Intensity-dependent Rabi model: bounds on ⟨σz⟩

A doublet (σz = ±1, σ₊ = σ₋† = |↑⟩⟨↓|) couples to an untruncated oscillator a. In units of a's quantum,
H = a†a + σz + 0.3(a√(a†a) + √(a†a)a†)(σ₊ + σ₋).
Enclose ⟨σz⟩ in the lowest of the states that H connects to |0,↓⟩ (no quanta).

Bounds are rounded outwards (lower ones down, upper ones up), and pivots are rounded down. Widths come from the printed numbers.

a√(a†a)σ₊ annihilates |0,↓⟩, and √(a†a)a†σ₊ and √(a†a)a†σ₋ alternately generate |0,↓⟩, |1,↑⟩, |2,↓⟩, |3,↑⟩, |4,↓⟩, …. In this chain d(n) = ⟨n|H|n⟩ and β(n) = ⟨n−1|H|n⟩², counting sites from 0.
|2j,↓⟩: d(2j) = 2j − 1, β(2j) = 0.09(2j)².
|2j+1,↑⟩: d(2j+1) = (2j+1) + 1 = 2j + 2, β(2j+1) = 0.09(2j+1)².
Thus d = −1, 2, 1, 4, 3, 6, 5, 8, … and β = 0, 0.09, 0.36, 0.81, 1.44, 2.25, 3.24, 4.41, ….

The lowest state is a trial state for H + εσz, whose lowest level therefore obeys E(ε) ≤ E(0) + ε⟨σz⟩. So E(0) is needed from above, and E(±ε) from below. The state ψ = (200, −21, 7, −1) has Σψ² = 40491 and Σdψ² = −40000 + 882 + 49 + 4 = −39065, and the links subtract 2(4200√0.09 + 147√0.36 + 7√0.81) ≥ 2709, so ⟨H⟩ ≤ (−39065 − 2709)/40491 ≤ −1.0316. Its own value of σz, (−40000 + 441 − 49 + 1)/40491 ≈ −0.978, is no bound.

For ε = 0.05, d(2j) = 2j − 1.05 and d(2j+1) = 2j + 2.05. For any weight q > 0, a link can lower the energy by at most qψ(n)² + (β/q)ψ(n−1)², by a completed square. So H ≥ diag R, with R(n) = d(n) − q(n) − β(n+1)/q(n+1) and q(0) = 0. The weights q(2j) = 0.8(2j) and q(2j+1) = 0.8(2j+1) give
R(2j) = 2j − 1.05 − 0.8(2j) − 0.1125(2j+1) = 0.175j − 1.1625,
R(2j+1) = 2j + 2.05 − 0.8(2j+1) − 0.1125(2j+2) = 0.175j + 1.025.
Beyond site 3, R(n) ≥ R(4) = −0.8125 ≥ x = −1.0808, so there the pivots of H − x, eliminated inwards by p(n) = d(n) − x − β(n+1)/p(n+1), are at least q(n). From q(4) = 3.2, rounding down:
p(3): 5.1308 − 1.44/3.2 → 4.6808
p(2): 2.0308 − 0.81/4.6808 → 1.8577
p(1): 3.1308 − 0.36/1.8577 → 2.937
p(0): 0.0308 − 0.09/2.937 → 0.0001
All are positive, so E(0.05) ≥ −1.0808.

For ε = −0.05, d(2j) = 2j − 0.95 and d(2j+1) = 2j + 1.95. The same q gives R(2j) = 0.175j − 1.0625 and R(2j+1) = 0.175j + 0.925. Beyond site 3, R(n) ≥ R(4) = −0.7125 ≥ x = −0.983, and from q(4) = 3.2:
p(3): 4.933 − 1.44/3.2 → 4.483
p(2): 2.033 − 0.81/4.483 → 1.8523
p(1): 2.933 − 0.36/1.8523 → 2.7386
p(0): 0.033 − 0.09/2.7386 → 0.0001
So E(−0.05) ≥ −0.983.

Hence ⟨σz⟩ ≥ (−1.0808 + 1.0316)/0.05 = −0.984 and ⟨σz⟩ ≤ (−1.0316 + 0.983)/0.05 = −0.972. With more digits in the energies:
last site kept | ε | lower | upper | width/range of σz
1 | ±0.1 | −1.003 | −0.952 | 0.026
1 | ±0.01 | −1.22 | −0.74 | 0.24
1 | ±0.001 | −3.34 | 1.38 | 2.4
3 | ±0.1 | −0.9795 | −0.9760 | 0.0018
3 | ±0.01 | −0.9798 | −0.9758 | 0.0020
3 | ±0.001 | −0.996 | −0.959 | 0.019
8 | ±0.1 | −0.9793 | −0.9761 | 0.0016
8 | ±0.01 | −0.97799 | −0.97768 | 1.6e-4
8 | ±0.001 | −0.977852 | −0.977820 | 1.6e-5

The curvature −E″(0) ≈ 0.031 adds about 0.031|ε| to the width at small ε, while errors in the energies are divided by |ε|. From the row with last site 8 and ε = ±0.001, −0.977852 ≤ ⟨σz⟩ ≤ −0.977820.